Quantum bond vibrations in a C₂₄H₁₄ skeleton with six six-membered rings

In a Su–Schrieffer–Heeger model without Coulomb terms, 24 π electrons in all, each of spin ½, move on 24 carbon atoms, bonded along 1–2–3–4–5–6–7–8–9–10–11–12–13–14–15–16–17–8, 1–21–22–23–24–19–20–21, 4–20, 5–10, 6–18–19, 9–14. The one-electron matrix h has −t on each of the 29 bonds, and each t is the coordinate of its own untruncated oscillator, with the potential (t − 1)²/κ and the quantum ω. In units of an unstrained bond's hopping, κ = 0.8 and ω = 0.1. Enclose the ground energy E, counted from the free oscillators' zero-point energy.

Bounds are rounded outwards (lower ones down, upper ones up), and both terms of a bond's energy are rounded so as to lower it. The tables' gaps come from the printed numbers.

At t = 1, det(x + h) = x²(x − 1)³(x + 1)³(x² − 2)(x⁴ − 5x² + 5)(x⁴ − 10x² + 22)(x⁶ − 9x⁴ + 21x² − 10). The occupied Hückel levels are −2.595, −2.351, −1.902, −1.808, −1.683, −1.414, −1.176, −1.000, −1.000, −1.000, −0.799, 0, which before rounding give −33.455. A Lewis structure that doubles 2–3, 4–20, 6–7, 8–17, 9–14, 10–11, 12–13, 15–16, 18–19, 21–22, 23–24, at t = 1.8, gives E ≤ −11·2.8 = −30.8.

At any geometry the electrons' energy is at least −tr|X|, with X = h − μ, and tr|X| ≤ tr(A + XA⁻¹X)/2 for every matrix A > 0. That is quadratic in the t's, so H lies above a set of softened harmonic oscillators. For μ = 0 and a diagonal A, each atom adds −A/2. A bond gains −ct², with c the mean of 1/A on its two atoms, and its ground energy is −c/(1 − κc) + (ω/2)(√(1 − κc) − 1).
A = 2.4, as in McClelland's bound, gives E ≥ −24·1.2 − 29(0.625 + 0.0092) = −47.1918. Better, take A = 2.2 on the 14 atoms with two bonds and 2.6 on the ten atoms with three bonds:
eight bonds of type 2–2: c = 5/11, 1 − κc = 7/11, energy −0.7143 − 0.0102
twelve bonds of type 2–3: c = 60/143, 1 − κc = 95/143, energy −0.6316 − 0.0093
nine bonds of type 3–3: c = 5/13, 1 − κc = 9/13, energy −0.5556 − 0.0084
So E ≥ −(14·2.2 + 10·2.6)/2 − 8·0.7245 − 12·0.6409 − 9·0.564 = −46.9628.

From above, relaxing the bonds to t = 1 + κp, with p the bond order, moves the levels to −3.73, −3.41, −2.77, −2.68, −2.53, −2.07, −1.74, −1.49, −1.49, −1.44, −1.20, 0, at an elastic cost of 7.815. From the unrounded levels, that determinant gives E ≤ −41.267, and mixing in states with one phonon and one electron–hole pair gives E ≤ −41.378 (50 ms). The unrounded levels' HOMO–LUMO gap stays at 0. The tables give upper minus lower bound relative to the upper bound's gain over Hückel, here 7.923. The choice A = |X|, with μ at the Fermi level, makes the inequality exact at one geometry. The first two rows are worked above, and the last bound is a separate certificate with a full matrix A.
A | E ≥ | gap
a number | −47.1918 | 73%
by number of bonds | −46.9628 | 70%
|X| with every t ≈ 1.46 | no bound: A is singular | undefined
|X| at the relaxed geometry | no bound: A is singular | undefined
optimized (10 ms) | −42.103 | 9.2%

The optimized A leaves frequencies of 0.31 to 0.83 times ω. Against the determinant it loses 0.836, 38% of that in the potential's minimum and 62% in zero-point energy, while the phonon admixture gains 0.111. Uncertified:
bonds | relaxed t | mean t in the lower bound
1–2, 12–13 | 1.55 | 1.55
1–21, 8–17, 13–14, 19–24 | 1.44 | 1.43
2–3, 11–12 | 1.52 | 1.52
3–4, 10–11 | 1.47 | 1.47
4–5, 5–10 | 1.39 | 1.38
4–20, 9–10 | 1.43 | 1.42
5–6 | 1.41 | 1.41
6–7, 6–18 | 1.45 | 1.44
7–8, 18–19 | 1.47 | 1.46
8–9, 19–20 | 1.39 | 1.39
9–14, 14–15, 20–21, 21–22 | 1.43 | 1.43
15–16, 22–23 | 1.54 | 1.54
16–17, 23–24 | 1.54 | 1.53

one change | range of relaxed t | E ≥, relaxed A | E ≥, optimized A | E ≤ | gap
ω = 0.03 | as above | singular | −41.707 | −41.302 | 5.2%
ω = 0.3 | as above | singular | −43.028 | −41.562 | 18%
ω = 0.5 | as above | singular | −43.843 | −41.714 | 26%
ω = 1 | as above | singular | −45.684 | −42.011 | 43%
κ = 0.1 | 1.05 to 1.07 | singular | −34.633 | −34.451 | 18%
κ = 0.2 | 1.10 to 1.14 | singular | −35.724 | −35.444 | 14%
κ = 0.3 | 1.15 to 1.20 | singular | −36.800 | −36.436 | 12%
κ = 1.2 | 1.57 to 1.83 | singular | −46.322 | −45.319 | 8.5%
κ = 1.5 | 1.71 to 2.05 | singular | −49.496 | −48.271 | 8.3%